Two-electron density-matrix bounds for the tetrazolide ion (CHN₄⁻), (12e, 11o)

The model geometry is planar C2v, with these bond lengths in Å: C–N1, C–N4 1.33; N1–N2, N3–N4 1.33; N2–N3 1.30; C–H 1.08. Angle: N4–C–N1 112°. H is the Coulomb Hamiltonian of 12 electrons in the 11 natural orbitals of a ¹A₁ CASSCF/cc-pVDZ solution, with 12 inner orbitals (7 a₁, 5 b₂) kept full. This finite model is defined by its integrals in double precision, and its lower bounds say nothing about the continuum.

Orbitals (C2v labels; main atomic weights):
1 (a₁): σ(C–H); H 1s 41%, C 2p 36%
2 (a₁): σ(N1–N2, N3–N4); N2/N3 2p 49%, N1/N4 2p 40%
3 (b₂): σ(N1–N2, N3–N4); N1/N4 2p 46%, N2/N3 2p 43%
4 (b₁): π(C–N, N–N); N1/N4 2p 46%, C 2p 29%
5 (b₁): π(N2–N3); N2/N3 2p 68%, C 2p 27%
6 (a₂): π(N1–N2, N3–N4); N1/N4 2p 72%, N2/N3 2p 27%
7 (a₂): π*(N–N); N2/N3 2p 73%, N1/N4 2p 27%
8 (b₁): π*(C–N); N1/N4 2p 50%, C 2p 43%
9 (a₁): σ*(N1–N2, N3–N4); N1/N4 2p 36%, N2/N3 2p 31%, N2/N3 2s 15%
10 (b₂): σ*(N1–N2, N3–N4); N2/N3 2p 44%, N1/N4 2p 32%
11 (a₁): σ*(C–H); H 1s 49%, C 2p 24%

The determinant Φ with occupations |22222200000⟩ lies at −256.2196 hartree. E is H's lowest singlet eigenvalue, in millihartree (mEh) from there, and −E will be called the correlation energy. How closely does each positivity condition bound E, and what does it forbid?

Energy bounds are rounded outwards (lower ones down, upper ones up). The gaps and percentages that follow come from the printed numbers, and are rounded down where marked ≥.

⟨H⟩ is linear in the one- and two-electron density matrices (the moments), so its minimum under conditions that every state obeys is a lower bound, here certified in interval arithmetic. The minimizing moments are called the optimum. With annihilators a, occupations n = a†a and their total N, ⟨B†B⟩ ≥ 0 for any linear combination B of monomials aa (D), a†a† (Q) or a†a (G). For aaa (T1) or a†aa (T2), the three-electron terms cancel in ⟨B†B + BB†⟩ ≥ 0. The moments are spin-invariant, and obey the sum rules ⟨X(N − 12)⟩ = ⟨XS_z⟩ = 0 for X = 1 or a†a. So the 12 electrons form 21 singlet and 45 triplet pairs, and the 10 holes 15 and 30. The 1,033 distinct moments fill blocks of these sizes.
operators | A₁ | A₂ | B₁ | B₂
D, Q, spin 0 | 22 | 14 | 16 | 14
D, Q, spin 1 | 11 | 14 | 16 | 14
G, spin 0 | 33 | 28 | 32 | 28
G, spin 1 | 33 | 28 | 32 | 28
T1, spin 1/2 | 112 | 108 | 112 | 108
T1, spin 3/2 | 36 | 44 | 41 | 44
T2, spin 1/2 | 340 | 326 | 339 | 326
T2, spin 3/2 | 148 | 152 | 153 | 152

H couples Φ by V = 107 mEh to a function with occupations |22220220000⟩ that lies Δ = 740 above it, so those two alone reach about Δ/2 − √(V² + Δ²/4) = −15. Full CI (15,416 ¹A₁ functions) gives a state Ψ with the leading weights |22222200000⟩ 0.898, |22220220000⟩ 0.012, |22212111000⟩ 0.0075, |22221111000⟩ 0.0072, |21122200110⟩ 0.0060, |22222002000⟩ 0.0057 and occupations 1.982, 1.974, 1.971, 1.970, 1.948, 1.943, 0.077, 0.062, 0.029, 0.026, 0.019. Ψ proves E ≤ −159.880 and is numerically exact, so a lower bound's gap to that is its own slack. Among cheaper upper bounds, CISD (137 functions) gives −147.6, CISDT (889 functions) gives −149.7 and CISDTQ (3,453 functions) gives −159.45.

In the ladder, Pauli caps each spin orbital at one electron. An eigenvalue is the least value of a condition's mean square over B with coefficients of norm 1, and the last column has those below −10⁻⁵ of the next two conditions, at each optimum.
conditions | E ≥ | gap | gap over −E | seconds | eigenvalues
D | −9719 | 9559.12 | 5979% | 0.5 | Q −4.9, G −29
D+Pauli | −7677 | 7517.12 | 4702% | 0.6 | Q −1.0, G −10
DQ | −2200 | 2040.12 | 1276% | 0.5 | G −3.4, T1 −0.49
DG | −203.7 | 43.82 | 27% | 0.8 | Q −0.052, T1 −0.052
DQG | −188.5 | 28.62 | 18% | 0.9 | T1 −0.014, T2 −0.023
DQG+T1 | −170.08 | 10.20 | 6.4% | 2.7 | T2 −0.0073
DQG+T2 | −161.392 | 1.512 | 0.95% | 22 | T1 −0.00040
DQG+T1+T2 | −161.347 | 1.467 | 0.92% | 22 | –

D alone lets orbital 3 [σ(N1–N2, N3–N4)] hold 5.74 electrons, and Pauli closes 21% of the D gap.

The D+Pauli optimum violates Q, for example on orbital 3 [σ(N1–N2, N3–N4)]. For B = a†₃↑a†₃↓, B†B = (1−n₃↑)(1−n₃↓) = 1 − n₃↑ − n₃↓ + n₃↑n₃↓ has the mean 0.004 in Ψ, but −0.999 in that optimum. In all, Q closes 73% of the D+Pauli gap. Imposing this inequality alone gives E ≥ −7635, or 0.8% of the gain from Q.

The DQ optimum violates G, for example on orbitals 1 [σ(C–H)], 5 [π(N2–N3)] and 11 [σ*(C–H)]. Take B₁ = a†₁↑a₅↓ and B₂ = a†₁₁↑a₅↓.
rounded mean of | Ψ | DQ
B₁†B₁ = (1−n₁↑)n₅↓ = n₅↓ − n₁↑n₅↓ | 0.008 | 0.052
B₂†B₂ = n₅↓(1−n₁₁↑) = n₅↓ − n₅↓n₁₁↑ | 0.965 | −0.102
B₁†B₂ = −n₅↓a†₁₁↑a₁↑ | 0.000 | 0.483
The last column's −0.102 for B₂ is already impossible, and the cross term makes it worse. For B = B₁ − B₂, ⟨B†B⟩ = 0.052 − 0.102 − 2×0.483 = −1.016, against 0.973 in Ψ. In all, G closes 99% of the DQ gap. Imposing this 2×2 block alone gains next to nothing. All of G on these 3 orbitals gives E ≥ −2197, or 0.1% of the gain from G.

The DG optimum violates Q, for example on orbitals 5 [π(N2–N3)], 6 [π(N1–N2, N3–N4)] and 7 [π*(N–N)]. Take B₁ = a†₇↑a†₇↓, B₂ = a†₅↑a†₅↓ and B₃ = a†₆↑a†₆↓.
rounded mean of | Ψ | DG
B₁†B₁ = (1−n₇↑)(1−n₇↓) = 1 − n₇↑ − n₇↓ + n₇↑n₇↓ | 0.946 | 0.944
B₂†B₂ = (1−n₅↑)(1−n₅↓) = 1 − n₅↑ − n₅↓ + n₅↑n₅↓ | 0.016 | 0.026
B₃†B₃ = (1−n₆↑)(1−n₆↓) = 1 − n₆↑ − n₆↓ + n₆↑n₆↓ | 0.013 | 0.016
B₁†B₂ = a₇↓a₇↑a†₅↑a†₅↓ = a†₅↑a†₅↓a₇↓a₇↑ | −0.111 | −0.165
B₁†B₃ = a₇↓a₇↑a†₆↑a†₆↓ = a†₆↑a†₆↓a₇↓a₇↑ | −0.074 | −0.106
B₂†B₃ = a₅↓a₅↑a†₆↑a†₆↓ = a†₆↑a†₆↓a₅↓a₅↑ | 0.013 | −0.003
For B = B₁ + 3B₂ + 3B₃, the last column gives ⟨B†B⟩ = 0.944 + 9×0.026 + 9×0.016 − 6×0.165 − 6×0.106 − 18×0.003 = −0.358, against 0.331 in Ψ. In all, Q closes 35% of the DG gap. Imposing this 3×3 block alone gives E ≥ −203.1, or 3.9% of the gain from Q. All of Q on these 3 orbitals gives E ≥ −203.1, or 3.9% of that gain.

The DQG optimum violates T1, for example on orbitals 4 [π(C–N, N–N)], 5 [π(N2–N3)], 6 [π(N1–N2, N3–N4)], 7 [π*(N–N)] and 8 [π*(C–N)]. Take B₁ = a₆↑a₅↑a₄↓, B₂ = a₆↑a₅↓a₄↑, B₃ = a₇↓a₇↑a₆↑ and B₄ = a₈↓a₈↑a₆↑ (braces are anticommutators).
rounded mean of | Ψ | DQG
{B₁†, B₁} = n₄↓n₅↑n₆↑ + (1−n₄↓)(1−n₅↑)(1−n₆↑) = 1 − n₄↓ − n₅↑ − n₆↑ + n₄↓n₅↑ + n₄↓n₆↑ + n₅↑n₆↑ | 0.941 | 0.940
{B₂†, B₂} = n₄↑n₅↓n₆↑ + (1−n₄↑)(1−n₅↓)(1−n₆↑) | 0.936 | 0.933
{B₃†, B₃} = n₆↑n₇↑n₇↓ + (1−n₆↑)(1−n₇↑)(1−n₇↓) | 0.025 | 0.026
{B₄†, B₄} = n₆↑n₈↑n₈↓ + (1−n₆↑)(1−n₈↑)(1−n₈↓) | 0.022 | 0.011
{B₁†, B₂} = [n₆↑ + (1−n₆↑)]a†₄↓a†₅↑a₅↓a₄↑ = a†₄↓a†₅↑a₅↓a₄↑ | −0.004 | −0.005
{B₁†, B₃} = [n₆↑ + (1−n₆↑)]a†₄↓a†₅↑a₇↓a₇↑ = a†₄↓a†₅↑a₇↓a₇↑ | −0.034 | −0.041
{B₁†, B₄} = [n₆↑ + (1−n₆↑)]a†₄↓a†₅↑a₈↓a₈↑ = a†₄↓a†₅↑a₈↓a₈↑ | 0.047 | 0.069
{B₂†, B₃} = [n₆↑ + (1−n₆↑)]a†₄↑a†₅↓a₇↓a₇↑ = a†₄↑a†₅↓a₇↓a₇↑ | 0.034 | 0.041
{B₂†, B₄} = [n₆↑ + (1−n₆↑)]a†₄↑a†₅↓a₈↓a₈↑ = a†₄↑a†₅↓a₈↓a₈↑ | −0.047 | −0.069
{B₃†, B₄} = [n₆↑ + (1−n₆↑)]a†₇↑a†₇↓a₈↓a₈↑ = a†₇↑a†₇↓a₈↓a₈↑ | 0.010 | 0.009
For B = B₁ − B₂ + 4B₃ − 8B₄, the last column gives ⟨B†B + BB†⟩ = 0.940 + 0.933 + 16×0.026 + 64×0.011 + 2×0.005 − 8×0.041 − 16×0.069 − 8×0.041 − 16×0.069 − 64×0.009 = −0.437, against 1.005 in Ψ. In all, T1 closes 64% of the DQG gap. Imposing this 4×4 block alone gains next to nothing. All of T1 on these 5 orbitals gives E ≥ −186.3, or 12% of the gain from T1.

The DQG optimum violates T2, for example on orbitals 1 [σ(C–H)], 6 [π(N1–N2, N3–N4)] and 11 [σ*(C–H)]. For B = a†₆↑a₁₁↑a₁↑, {B†, B} = n₁↑(1−n₆↑)n₁₁↑ + (1−n₁↑)n₆↑(1−n₁₁↑) = n₆↑ − n₁↑n₆↑ + n₁↑n₁₁↑ − n₆↑n₁₁↑ has the mean 0.0013 in Ψ, but −0.0012 in that optimum. In all, T2 closes 95% of the DQG gap. Imposing this inequality alone gains next to nothing. All of T2 on these 3 orbitals gains next to nothing.

The DQG+T1 optimum violates T2, for example on orbitals 4 [π(C–N, N–N)], 5 [π(N2–N3)], 7 [π*(N–N)] and 8 [π*(C–N)]. Take B₁ = a†₇↓a₅↑a₄↑, B₂ = a†₅↓a₇↑a₄↑, B₃ = a†₈↓a₈↑a₇↑ and B₄ = a†₄↓a₇↑a₅↑, with {B₁†, B₃} = 0.
rounded mean of | Ψ | DQG+T1
{B₁†, B₁} = n₄↑n₅↑(1−n₇↓) + (1−n₄↑)(1−n₅↑)n₇↓ = n₇↓ + n₄↑n₅↑ − n₄↑n₇↓ − n₅↑n₇↓ | 0.94011 | 0.94263
{B₂†, B₂} = n₄↑(1−n₅↓)n₇↑ + (1−n₄↑)n₅↓(1−n₇↑) | 0.02025 | 0.01999
{B₃†, B₃} = n₇↑n₈↑(1−n₈↓) + (1−n₇↑)(1−n₈↑)n₈↓ | 0.01030 | 0.01069
{B₄†, B₄} = (1−n₄↓)n₅↑n₇↑ + n₄↓(1−n₅↑)(1−n₇↑) | 0.00743 | 0.00648
{B₁†, B₂} = −[n₄↑ + (1−n₄↑)]a†₅↑a†₅↓a₇↓a₇↑ = −a†₅↑a†₅↓a₇↓a₇↑ | 0.11094 | 0.11652
{B₁†, B₄} = [n₅↑ + (1−n₅↑)]a†₄↑a†₄↓a₇↓a₇↑ = a†₄↑a†₄↓a₇↓a₇↑ | −0.02825 | −0.03418
{B₂†, B₃} = −[n₇↑ + (1−n₇↑)]a†₄↑a†₈↓a₈↑a₅↓ = −a†₄↑a†₈↓a₈↑a₅↓ | −0.00210 | −0.00275
{B₂†, B₄} = −[n₇↑ + (1−n₇↑)]a†₄↑a†₄↓a₅↓a₅↑ = −a†₄↑a†₄↓a₅↓a₅↑ | −0.00645 | −0.00847
{B₃†, B₄} = −[n₇↑ + (1−n₇↑)]a†₄↓a†₈↑a₈↓a₅↑ = −a†₄↓a†₈↑a₈↓a₅↑ | −0.00210 | −0.00275
For B = B₁ − 10B₂ − 5B₃ − 10B₄, the last column gives ⟨B†B + BB†⟩ = 0.94263 + 100×0.01999 + 25×0.01069 + 100×0.00648 − 20×0.11652 + 20×0.03418 − 100×0.00275 − 200×0.00847 − 100×0.00275 = −0.03392, against 0.60181 in Ψ. In all, T2 closes 86% of the DQG+T1 gap. Imposing this 4×4 block alone gains next to nothing. All of T2 on these 4 orbitals gains next to nothing.

The optima's moments, here and above, are uncertified. In this selection, n with no arrow counts both spins, and S is an orbital's spin.
rounded mean of | Ψ | DQG+T1+T2 | DQG+T1 | DQG | DQ
n₁ | 1.982 | 1.981 | 1.981 | 1.977 | 1.111
n₂ | 1.974 | 1.973 | 1.971 | 1.969 | 1.245
n₃ | 1.971 | 1.970 | 1.966 | 1.966 | 1.135
n₄ | 1.970 | 1.969 | 1.969 | 1.961 | 1.378
n₅ | 1.948 | 1.946 | 1.941 | 1.925 | 1.218
n₆ | 1.943 | 1.941 | 1.935 | 1.929 | 1.090
n₇ | 0.077 | 0.079 | 0.086 | 0.097 | 1.000
n₈ | 0.062 | 0.064 | 0.068 | 0.088 | 1.023
n₉ | 0.029 | 0.030 | 0.035 | 0.035 | 0.929
n₁₀ | 0.026 | 0.027 | 0.027 | 0.030 | 0.897
n₁₁ | 0.019 | 0.019 | 0.021 | 0.023 | 0.974
a†₇↑a†₇↓a₅↓a₅↑ | −0.111 | −0.112 | −0.117 | −0.141 | −0.007
a†₁₁↑a†₁₁↓a₁↓a₁↑ | −0.079 | −0.078 | −0.079 | −0.081 | −0.011
a†₈↑a†₈↓a₆↓a₆↑ | −0.077 | −0.078 | −0.079 | −0.103 | −0.001
S₆·S₇ | −0.009 | −0.009 | −0.009 | −0.009 | −0.006
S₆·S₈ | −0.009 | −0.009 | −0.009 | −0.014 | −0.022

So −161.347 ≤ E ≤ −159.880. CISD provably holds at least 147.6/188.5 ≥ 78.3% of the correlation energy by DQG, and 147.6/161.347 ≥ 91.4% by DQG+T1+T2.